The monomer–dimer gas on the dice lattice with two types of bond

The infinite dice lattice has sites A, B and C in each cell (r₁,r₂). With a bare letter meaning cell 0, the bonds of type 1 are the translates of A–B, A–B(−1,0), B–C and B–C(−1,0); those of type 2 are the translates of A–B(0,−1) and B–C(0,−1). Dimers cover bonds, no two sharing a site, with activity 2z on type 1 and z on type 2, where z = 2. Bound the pressure p = lim (ln Z)/N per site.

Bounds are rounded outwards (lower ones down, upper ones up). Gaps and percentages come from the printed numbers.

By Heilmann–Lieb the matching polynomial's roots are real, with squares x ≤ 4×9 = 36, as a path continues along bonds of total weight at most 9. So p is the mean of g(x) = ½ ln(1 + 2x), whose derivatives alternate in sign. By Godsil, ⟨xᵏ⟩ counts closed walks of length 2k on the tree of self-avoiding paths, each outward step weighted by its activity over z.

From A or C, the paths of 1, 2, … steps weigh 5, 41, 132, 1040, 3040, and the closed walks of 2, 4, … steps 5, 5² + 2×2×8 + 9 = 66, 5³ + 2×5×41 + 2×2×8² + 9² + 132 = 1004, then 16488 and 283600.
From B, the paths of 1, 2, … steps weigh 10, 32, 264, 752, 6080, and the closed walks of 2, 4, … steps 10, 10² + 4×2×3 + 2×4 = 132, 10³ + 2×10×32 + 4×2×3² + 2×4² + 264 = 2008, then 32976 and 567200.
With three rings of 4 bonds per cell, of total weight 24, the mean first departs from that on the tree of all non-reversing paths at k = 4: 22048 − 8×24/3 = 21984.

For k = 0, 1, …, the moments mₖ = ⟨xᵏ⟩ begin 1, 20/3, 88, 4016/3, 21984, 1134400/3, 6707328, 121607936. The means of (36 − x)xᵏ begin 88/3, 152, 5488/3, 26208, 1239872/3, 6905472.

A Gauss, Radau or Lobatto rule replaces the spectrum by a few weighted nodes with the same moments up to order K, fixing none, one or both ends of x's range as nodes. The others are the roots of a polynomial that is orthogonal under the weight which vanishes at those ends. The rule integrates a Hermite interpolant of g, whose remainder has one sign, so rules with a node at 0 give lower bounds and the others upper bounds.
K = 1: Lobatto gives (22/27) g(0) + (5/27) g(36), so p ≥ 0.397.
   Gauss gives g(20/3), so p ≤ 1.332.
K = 2: Radau gives (49/99) g(0) + (50/99) g(66/5), so p ≥ 0.835.
   Radau gives (968/1017) g(57/11) + (49/1017) g(36) ≈ 1.1567 + 0.1034, so p ≤ 1.261.
K = 3: Lobatto gives 0.4640 g(0) + 0.5270 g(686/57) + 0.009002 g(36) ≈ 0 + 0.849 + 0.019, so p ≥ 0.868.
   Gauss, from the roots of 49x² − 846x + 1328, gives 0.64275 g(1.7464) + 0.35725 g(15.519) ≈ 0.4829 + 0.6193, so p ≤ 1.103.
K = 4: Radau, from the roots of 83x² − 2022x + 10024, gives (481/1253) g(0) + 0.3878 g(6.927) + 0.2283 g(17.43) ≈ 0 + 0.5232 + 0.4086, so p ≥ 0.931.
   Radau, from the roots of 4297x² − 69006x + 89600, gives 0.6071 g(1.425) + 0.3905 g(14.63) + 0.002424 g(36) ≈ 0.4092 + 0.6658 + 0.0052, so p ≤ 1.081.
K = 5: Lobatto, from the roots of 1120x² − 26151x + 121618, gives 0.3749 g(0) + 0.3732 g(6.411) + 0.2515 g(16.94) + 0.0003872 g(36) ≈ 0 + 0.4901 + 0.4467 + 0.0008, so p ≥ 0.937.
   Gauss, from the roots of 111x³ − 3079x² + 19878x − 10160, gives 0.4744 g(0.5585) + 0.3441 g(9.031) + 0.1815 g(18.15) ≈ 0.1779 + 0.5072 + 0.3284, so p ≤ 1.014.
K = 6: Radau, from the roots of 1651x³ − 58548x² + 606304x − 1691112, gives 0.34958 g(0) + 0.27386 g(4.488) + 0.24609 g(12.077) + 0.13047 g(18.90) ≈ 0 + 0.3150 + 0.3968 + 0.2387, so p ≥ 0.950.
   Radau, from the roots of 615511x³ − 16413348x² + 99624940x − 42573360, gives 0.4570 g(0.4619) + 0.3421 g(8.421) + 0.20081 g(17.783) + 0.0001076 g(36) ≈ 0.1495 + 0.4929 + 0.3614 + 0.0002, so p ≤ 1.004.

Gaps are relative to the last row's midpoint, p ≈ 0.956, and K = 9 is skipped.
K | p ≥ | p ≤ | gap/p
6 | 0.950 | 1.004 | 5.6%
7 | 0.951 | 0.976 | 2.6%
8 | 0.954 | 0.972 | 1.9%
10 | 0.9553 | 0.9602 | 0.51%
11 | 0.9554 | 0.9572 | 0.19%
These rules and 11 exact moments took 0.1 s. The Mayer series begins 20/3 − 88 + 16064/9 − 43968 ≈ −42264, with growing terms. Over a range of z, K = 8 gives:
z | p ≥ | p ≤
1/2 | 0.55498 | 0.55599
1 | 0.7464 | 0.7515
2 | 0.954 | 0.972
4 | 1.172 | 1.216
8 | 1.395 | 1.486
20 | 1.695 | 1.881

The covered share of the sites is ρ = ⟨zx/(1 + zx)⟩. Its derivatives in x alternate too, and the rules without the top node are Padé approximants. These are the first few.
ρ ≤ 20z/(3 + 20z) ≤ 0.9303
ρ ≥ 100z/(15 + 198z) ≥ 0.4866
ρ ≤ (980z + 3984z²)/(147 + 2538z + 3984z²) ≤ 0.8458
ρ ≥ (1660z + 18528z²)/(249 + 6066z + 30072z²) ≥ 0.5836
ρ ≤ (2220z + 32276z² + 30480z³)/(333 + 9237z + 59634z² + 30480z³) ≤ 0.7530
K = 11 gives 0.6191 ≤ ρ ≤ 0.6258. The Bethe approximation, which ignores rings, gives p ≈ 0.9543, and that lies 0.12% of p below the lower bound.